Ising model on the breathing pyrochlore lattice: how to share the energy among clusters

The infinite breathing pyrochlore lattice has sites (0,0,0), (2,2,0), (2,0,2), (0,2,2), repeated with periods (5,5,0), (5,0,5) and (0,5,5), with metric R² = x² + y² + z². Each site has a spin σ = ±1, and H = Σ J σᵢσⱼ − Σ h σᵢ, counting each pair once, with couplings labelled by symmetry class.

class | R² | example | pairs per site
1 | 8 | (0,0,0) to (2,2,0) | 3/2
2 | 18 | (−3,−3,0) to (0,0,0) | 3/2
3 | 38 | (0,0,0) to (5,−3,2) | 6
4′ | 50 | (0,0,0) to (5,5,0) | 3

Bound the ground-state energy per site, E₀, for (J₁, J₂, J₃, J₄′, h) = (8, 3, 1, 1, 8), (20, 1, 6, 4, 45) and (4, 1, −1, 1, 1).

With spatial averages M = ⟨σ⟩ and C = ⟨σᵢσⱼ⟩, the energy per site is E = (3/2)J₁C₁ + (3/2)J₂C₂ + 6J₃C₃ + 3J₄′C₄′ − hM. If a cluster's energy ε averages to E over its symmetry images, then E₀ ≥ min ε. Equal shares divide each coefficient by the number of such terms in the cluster. Optimized shares, from a linear program, move weight between terms that are congruent under the lattice's symmetries. Consistent marginals also allow differences of congruent products that are not in H, which average to zero too. Every bound is checked exactly on all states. The clusters need not be nested, and a site's letter also stands for its value.

sites | cluster | terms in M, C₁, C₂, C₃, C₄′ | states up to symmetry
6 | a (0,−3,−3), b (−3,0,−3), c (−3,−3,0), d (2,2,0), e (2,0,2), f (0,2,2) | 6, 3, 3, 6, 3 | 20
7 | a (0,−3,−3), b (−3,0,−3), c (−3,−3,0), d (0,0,0), e (2,2,0), f (2,0,2), g (0,2,2) | 7, 6, 6, 6, 3 | 40
8 | a (−5,−5,0), b (−3,−3,0), c (0,0,0), d (2,2,0), e (−3,−5,2), f (−5,−3,2), g (2,0,2), k (0,2,2) | 8, 12, 1, 4, 2 | 88
10 | a (−3,0,−3), b (2,5,−3), c (−3,−3,0), d (0,0,0), e (2,2,0), f (5,5,0), g (2,0,2), k (0,2,2), l (2,−3,5), m (5,0,5) | 10, 6, 9, 12, 6 | 208
12 | a (5,0,−5), b (7,0,−3), c (5,2,−3), d (5,−5,0), e (7,−3,0), f (0,0,0), g (10,0,0), k (2,2,0), l (5,5,0), m (5,−3,2), o (2,0,2), p (5,0,5) | 12, 9, 9, 18, 6 | 752

The 7-site cluster can be checked by hand. The table below lists its states up to symmetry, with their sums of the terms in M, C₁, C₂, C₃, C₄′, and their energies.
For (8, 3, 1, 1, 8), equal shares for (M, C₁, C₂, C₃, C₄′) are (−8/7, 2, 3/4, 1, 1), which gives ε₁ ≥ −43/7. Adding −(123/364)(e + f + g) − (3/28)d + (34/91)(a + b + c) + (3/52)(ef + eg + fg) − (3/52)(de + df + dg) + (7/52)(ad + bd + cd) − (7/52)(ab + ac + bc) + (3/26)(abd + acd + bcd) − (9/26)abc, which averages to 0, gives ε₁′ ≥ −131/26.
For (20, 1, 6, 4, 45), equal shares are (−45/7, 5, 1/4, 6, 4), which gives ε₂ ≥ −741/14. Adding −(7/2)(e + f + g) + (45/7)d + (19/14)(a + b + c) + 5(ef + eg + fg) − 5(de + df + dg) − (19/28)(ad + bd + cd) + (19/28)(ab + ac + bc) + (27/14)efg − (9/14)(def + deg + dfg) + (3/14)(abd + acd + bcd) − (9/14)abc, which averages to 0, gives ε₂′ ≥ −381/14.
For (4, 1, −1, 1, 1), equal shares are (−1/7, 1, 1/4, −1, 1), which gives ε₃ ≥ −50/7. Adding −(3/28)(e + f + g) − (5/112)d + (41/336)(a + b + c) + (1/12)(ef + eg + fg) − (1/12)(de + df + dg) + (1/2)(ad + bd + cd) − (1/2)(ab + ac + bc) − (1/48)(abd + acd + bcd) + (1/16)abc, which averages to 0, gives ε₃′ ≥ −6.

abcdefg | sums of its terms | 28ε₁ | 26ε₁′ | 28ε₂ | 14ε₂′ | 28ε₃ | 6ε₃′
+++++++ | 7, 6, 6, 6, 3 | 490 | 455 | 966 | 483 | 98 | 21
++++++− | 5, 0, 6, 2, 1 | 50 | 61 | −410 | −265 | −6 | −1
+++++−− | 3, −2, 6, −2, −1 | −166 | −119 | −1226 | −381 | 2 | 3
++++−−− | 1, 0, 6, −6, −3 | −158 | −85 | −1482 | −81 | 122 | 33
+++−+++ | 5, 0, 0, 6, 3 | 92 | 61 | 444 | 555 | −104 | −36
+++−++− | 3, −2, 0, 2, 1 | −124 | −131 | −372 | −265 | −96 | −36
+++−+−− | 1, 0, 0, −2, −1 | −116 | −109 | −628 | −381 | 24 | −10
+++−−−− | −1, 6, 0, −6, −3 | 116 | 127 | −324 | −9 | 256 | 42
++−++++ | 5, 6, 0, 2, 1 | 260 | 235 | 388 | 143 | 120 | 30
++−+++− | 3, 0, 0, 2, −1 | −68 | −55 | −316 | −269 | −96 | −16
++−++−− | 1, −2, 0, 2, −3 | −172 | −131 | −460 | −49 | −200 | −36
++−+−++ | 3, 0, 0, −2, 3 | −68 | −55 | −540 | −381 | 128 | 32
++−+−+− | 1, −2, 0, −2, 1 | −172 | −131 | −684 | −161 | 24 | 12
++−+−−− | −1, 0, 0, −2, −1 | −52 | 7 | −268 | 475 | 32 | 18
++−−+++ | 3, 0, −2, 2, 1 | −54 | −43 | −106 | 215 | −54 | −10
++−−++− | 1, −2, −2, 2, −1 | −158 | −131 | −250 | −269 | −158 | −34
++−−+−− | −1, 0, −2, 2, −3 | −38 | −5 | 166 | −49 | −150 | −32
++−−−++ | 1, −2, −2, −2, 3 | −158 | −131 | −474 | −381 | 66 | 14
++−−−+− | −1, 0, −2, −2, 1 | −38 | −5 | −58 | −161 | 74 | 16
++−−−−− | −3, 6, −2, −2, −1 | 306 | 335 | 918 | 547 | 194 | 44
+−−++++ | 3, 6, −2, −2, −1 | 114 | 55 | −162 | −169 | 170 | 34
+−−+++− | 1, 0, −2, 2, −3 | −102 | −131 | −194 | −245 | −158 | −36
+−−++−+ | 1, 0, −2, −2, 1 | −102 | −131 | −418 | −357 | 66 | 12
+−−++−− | −1, −2, −2, 2, −1 | −94 | −103 | 110 | 199 | −150 | −32
+−−+−−+ | −1, −2, −2, −2, 3 | −94 | −103 | −114 | 87 | 74 | 16
+−−+−−− | −3, 0, −2, 2, 1 | 138 | 139 | 974 | 1059 | −30 | −2
+−−−+++ | 1, 0, 0, −2, −1 | −116 | −131 | −628 | −121 | 24 | 12
+−−−++− | −1, −2, 0, 2, −3 | −108 | −115 | −100 | −269 | −192 | −36
+−−−+−+ | −1, −2, 0, −2, 1 | −108 | −115 | −324 | −381 | 32 | 12
+−−−+−− | −3, 0, 0, 2, −1 | 124 | 115 | 764 | 175 | −72 | −10
+−−−−−+ | −3, 0, 0, −2, 3 | 124 | 115 | 540 | 63 | 152 | 38
+−−−−−− | −5, 6, 0, 2, 1 | 580 | 559 | 2188 | 1107 | 160 | 42
−−−++++ | 1, 6, 0, −6, −3 | 52 | −13 | −684 | −381 | 248 | 30
−−−+++− | −1, 0, 0, −2, −1 | −52 | −95 | −268 | −233 | 32 | −16
−−−++−− | −3, −2, 0, 2, 1 | 68 | 37 | 708 | 547 | −72 | −36
−−−+−−− | −5, 0, 0, 6, 3 | 412 | 383 | 2244 | 1743 | −64 | −30
−−−−+++ | −1, 0, 6, −6, −3 | −94 | −131 | −1122 | −381 | 130 | 27
−−−−++− | −3, −2, 6, −2, −1 | 26 | −11 | −146 | −305 | 26 | 3
−−−−+−− | −5, 0, 6, 2, 1 | 370 | 323 | 1390 | 475 | 34 | 5
−−−−−−− | −7, 6, 6, 6, 3 | 938 | 871 | 3486 | 1743 | 154 | 33

For (8, 3, 1, 1, 8), take σ = −1 only at (0,2,−8), (−3,5,−8), (5,0,−5), (−3,2,−5), (0,5,−5), (5,2,−3), (−3,−3,0), (0,0,0), (−8,2,0), (12,2,0), (−5,5,0), (5,5,0), (12,0,2), (−10,2,2), (0,2,2), (7,5,2), (2,−3,5), (7,2,5), (0,−3,7), (−3,0,7), (7,0,7), (−5,2,7), (7,−3,10), (5,5,10), (2,0,12), (0,2,12), with periods (0,10,0), (20,5,−5), (15,0,15) (60-site cell). Its moments (M, C₁, C₂, C₃, C₄′) are (2/15, −11/45, −1/9, −4/45, 1/45), so E₀ ≤ −149/30. The table gives a lowest state of each cluster under equal shares, and its lower bounds. Gaps, in brackets, are relative to the ordering energy (a uniformly random configuration’s energy minus this one’s), 149/30. An entry “same” repeats the bound to its left.

sites | lowest state | equal | optimized | marginals
6 | ++−++− | −43/6 (44%) | same | same
7 | ++−++−− | −43/7 (24%) | −115/22 (5.2%) | −131/26 (1.4%)
8 | ++−++−+− | −17/2 (71%) | −103/14 (48%) | −27/4 (36%)
10 | ++++−+−−++ | −77/10 (55%) | −37/7 (6.4%) | same
12 | −++−−−+−++++ | −17/2 (71%) | −133/18 (49%) | same

So −131/26 ≤ E₀ ≤ −149/30. On 7 sites equal shares pick ++−++−−, which, averaged over the cluster's symmetries, gives ⟨a⟩ = 1/3 but ⟨e⟩ = −1/3, although these are congruent. On 7 sites optimized shares still allow ++−++−− (9/22), ++−−++− (9/22), −−−+++− (3/22) and −−−−+++ (1/22), which give ⟨abc⟩ = −1 but ⟨abd⟩ = 1/11.

For (20, 1, 6, 4, 45), take σ = −1 only at (0,2,−8), (−3,2,−5), (0,5,−5), (−3,−3,0), (0,0,0), (2,2,0), (5,5,0), (0,−3,7), (−3,0,7), (5,2,7), (2,5,7), (2,0,12), with periods (10,0,0), (0,10,0), (5,5,20) (32-site cell). Its moments are (1/4, −1/6, 1/3, −1/3, 1/6), so E₀ ≤ −103/4. Gaps, in brackets, are relative to the ordering energy, 103/4.

sites | lowest state | equal | optimized | marginals
6 | ++++−− | −79/2 (53%) | −303/10 (18%) | same
7 | ++++−−− | −741/14 (106%) | −1065/38 (8.8%) | −381/14 (5.7%)
8 | +−−+++++ | −69 (168%) | −321/10 (25%) | −117/4 (14%)
10 | ++++−+−−++ | −275/6 (78%) | −609/22 (7.5%) | same
12 | ++−−+++−−−++ | −122/3 (58%) | −79/2 (53%) | same

So −381/14 ≤ E₀ ≤ −103/4. On 6 sites equal shares pick ++++−−, which gives ⟨a⟩ = 1 but ⟨d⟩ = −1/3. On 7 sites optimized shares still allow +++++−− (3/19), +++−+−− (3/19), ++−+−++ (9/19) and −−−−+++ (4/19), which give ⟨def⟩ = −7/19 but ⟨efg⟩ = 1/19.

For (4, 1, −1, 1, 1), take σ = −1 only where 2x + y ≡ 0, 6, 7, 9 mod 10 (8-site cell). Its moments are (0, −1/3, −1/3, 1/3, −1/3), so E₀ ≤ −11/2. Gaps, in brackets, are relative to the ordering energy, 11/2.

sites | lowest state | equal | optimized | marginals
6 | ++−+−− | −15/2 (36%) | same | same
7 | ++−++−− | −50/7 (30%) | −157/26 (9.8%) | −6 (9.1%)
8 | ++−−−−++ | −25/2 (127%) | −13/2 (18%) | same
10 | ++++−−−++− | −211/30 (28%) | −157/26 (9.8%) | same
12 | ++−+−+−+−+−− | −15/2 (36%) | −83/14 (7.8%) | −81/14 (5.2%)

So −81/14 ≤ E₀ ≤ −11/2. On 7 sites equal shares pick ++−++−−, which gives ⟨ab⟩ = −1/3 but ⟨ad⟩ = 1/3.

The linear programs for the two largest clusters took 0.09 s on 10 sites and 0.3 s on 12 sites.